TM gap above band 2 of a rectangular photonic crystal of round rods, with plane group p2mg

Light in the plane of an infinite crystal obeys −∇²E = (2πν)² εE, for the field perpendicular to the plane, where ν is 1 over the vacuum wavelength. The cell is spanned by perpendicular vectors of lengths 1 and 0.8. With centres in fractional coordinates, ε = 16 in discs of radius 0.12 centred at (1/4, 0.95) and (3/4, 0.05); and ε = 2 elsewhere. Bound max ν₂(k) and min ν₃(k) over the Brillouin zone.

Bounds, including that on |k|, are rounded outwards (lower ones down, upper ones up). So are the percentages that bound gap/midgap, which come from the printed bounds on ν.

Wave vectors are listed in the reciprocal basis, so exp(2πi G·r) is periodic for integers G = (h, j), and |G|² = h² + 1.5625j². The discs fill f = 2×π×0.12²/0.8 ≈ 0.1131 of the cell. So ε has mean 3.583 and Fourier coefficients 14 × f F S, where F = 2J₁(x)/x at x = 2π|G| × radius, and S is the mean of exp(−2πi G·r) over the centres. These are the first few, with each entry calculated from unrounded values:

G | G² | x | F | S | coefficient
(1, 0) | 1 | 0.75 | 0.931 | 0 | 0
(0, 1) | 1.5625 | 0.94 | 0.893 | 0.951 | 1.345
(1, 1) | 2.5625 | 1.21 | 0.829 | 0.309 | 0.405
(2, 0) | 4 | 1.51 | 0.741 | −1 | −1.174
(2, 1) | 5.5625 | 1.78 | 0.654 | −0.951 | −0.984
(0, 2) | 6.25 | 1.88 | 0.617 | 0.809 | 0.790
(1, 2) | 7.25 | 2.03 | 0.566 | 0.588 | 0.527

Write [g] for a function's matrix in the kept plane waves. Ritz's method, with [ε], gives upper bounds. By Cauchy–Schwarz, multiplication by a positive g is at least the operator that is [1/g]⁻¹ on those waves and 0 on the rest. Apply that to g = c − ε, with a constant c > 16. The omitted waves then decouple and see ε = c. So replacing [ε] by c − [1/g]⁻¹ gives lower bounds, so long as each omitted wave has |k + G|² ≥ cν².

Symmetry and time reversal leave 1/4 of the zone, a quadrilateral with corners Γ = (0, 0), X = (1/2, 0), Y = (0, 1/2) and S = (1/2, 1/2). There |k| ≤ 0.801, so c = (least omitted |G| − 0.801)²/0.68², rounded down, serves up to ν = 0.68. Where a coarse search puts the edges:

waves | next G² | c | ν₂ at (0, 1/4) | ν₃ at Y | time
15 | 6.25 | 6.24 | ≤ 0.411, no lower bound | ≤ 0.460, no lower bound | 3 ms
47 | 18.0625 | 25.7 | [0.380, 0.396] | [0.434, 0.447] | 7 ms
133 | 55.0625 | 94.7 | [0.3932, 0.3953] | [0.4444, 0.4458] | 25 ms
353 | 140.5625 | 264 | [0.39467, 0.39506] | [0.44536, 0.44563] | 0.4 s

With 353 waves, the symmetry points and corners have:

k | vacuum ν² | ν₂ | ν₃
Γ | 0, 1 (×2) | [0.390, 0.391] | [0.604, 0.606]
X | 1/4 (×2), 29/16 (×4) | [0.251, 0.252] | [0.636, 0.637]
Y | 0.39 (×2), 1.39 (×4) | [0.382, 0.384] | [0.445, 0.446]
S | 0.64 (×4) | [0.331, 0.332] | [0.530, 0.532]

The quadratic form is convex in k. So on a triangle, the top Ritz value in the centre's two lowest states is greatest at a corner, and bounds ν₂ from above. Five triangles give ν₂ ≤ 0.4224:

corners | its ν there
Γ, Y, (1/4, 1/4) | 0.4075, 0.4209, 0.3805
Γ, (1/4, 0), (1/4, 1/4) | 0.4113, 0.3540, 0.3685
(1/4, 0), X, (1/4, 1/4) | 0.3511, 0.2634, 0.3738
(1/4, 1/4), Y, S | 0.3808, 0.4224, 0.3656
(1/4, 1/4), X, S | 0.3724, 0.2689, 0.3805

For ν₃, take the lower-bound form, replace it by its tangent in k at the centre, and add a large penalty, of rank two, on its own two lowest states there. The least eigenvalue is then at most ν₃², and concave in k, so it's least at a corner. Five triangles give ν₃ ≥ 0.3941:

corners | its ν there
Γ, (0, 1/4), (1/4, 1/4) | 0.5883, 0.5139, 0.5222
Γ, X, S | 0.5343, 0.6093, 0.4096
(0, 1/4), Y, (1/4, 1/4) | 0.5119, 0.3941, 0.5158
(1/4, 1/4), Y, (1/4, 1/2) | 0.4970, 0.4159, 0.4434
(1/4, 1/4), (1/4, 1/2), S | 0.5003, 0.4427, 0.5041

Now bisect the worst cell repeatedly, each half keeping its parent's bound if that is better.

triangles | max ν₂ ≤ | min ν₃ ≥ | gap/midgap ≥ | time
2 + 2 | 0.4435 | 0.3810 | not proved | 0.1 s
5 + 5 | 0.4224 | 0.3941 | not proved | 0.4 s
20 + 20 | 0.3981 | 0.4430 | 10.6% | 1.8 s
80 + 80 | 0.3955 | 0.4453 | 11.8% | 8.3 s

So 0.3955 < ν < 0.4453 has no TM mode. Conversely ν₂ ≥ 0.3950 at (0, 9/32) and ν₃ ≤ 0.44563 at Y, which encloses both edges and limits the ratio to 12.1%. Before rounding, the cutoff's uncertainty in those two levels makes up 94% of the enclosures' combined width. Those two Ritz states hold 88% and 40% of their electric energy where ε = 16.

TE modes fill this gap: band 2 runs from below 0.324 at X to above 0.588 at Γ.

With 147 waves and other sizes:

radius | max ν₂ | min ν₃
0.105 | [0.419, 0.424] | [0.460, 0.464]
0.115 | [0.400, 0.405] | [0.449, 0.452]
0.125 | [0.384, 0.388] | [0.438, 0.441]
0.135 | [0.370, 0.374] | [0.427, 0.430]

Raising ε anywhere lowers every frequency, so 0.424 < ν < 0.427 stays free of TM modes even if each radius errs independently by up to 0.015.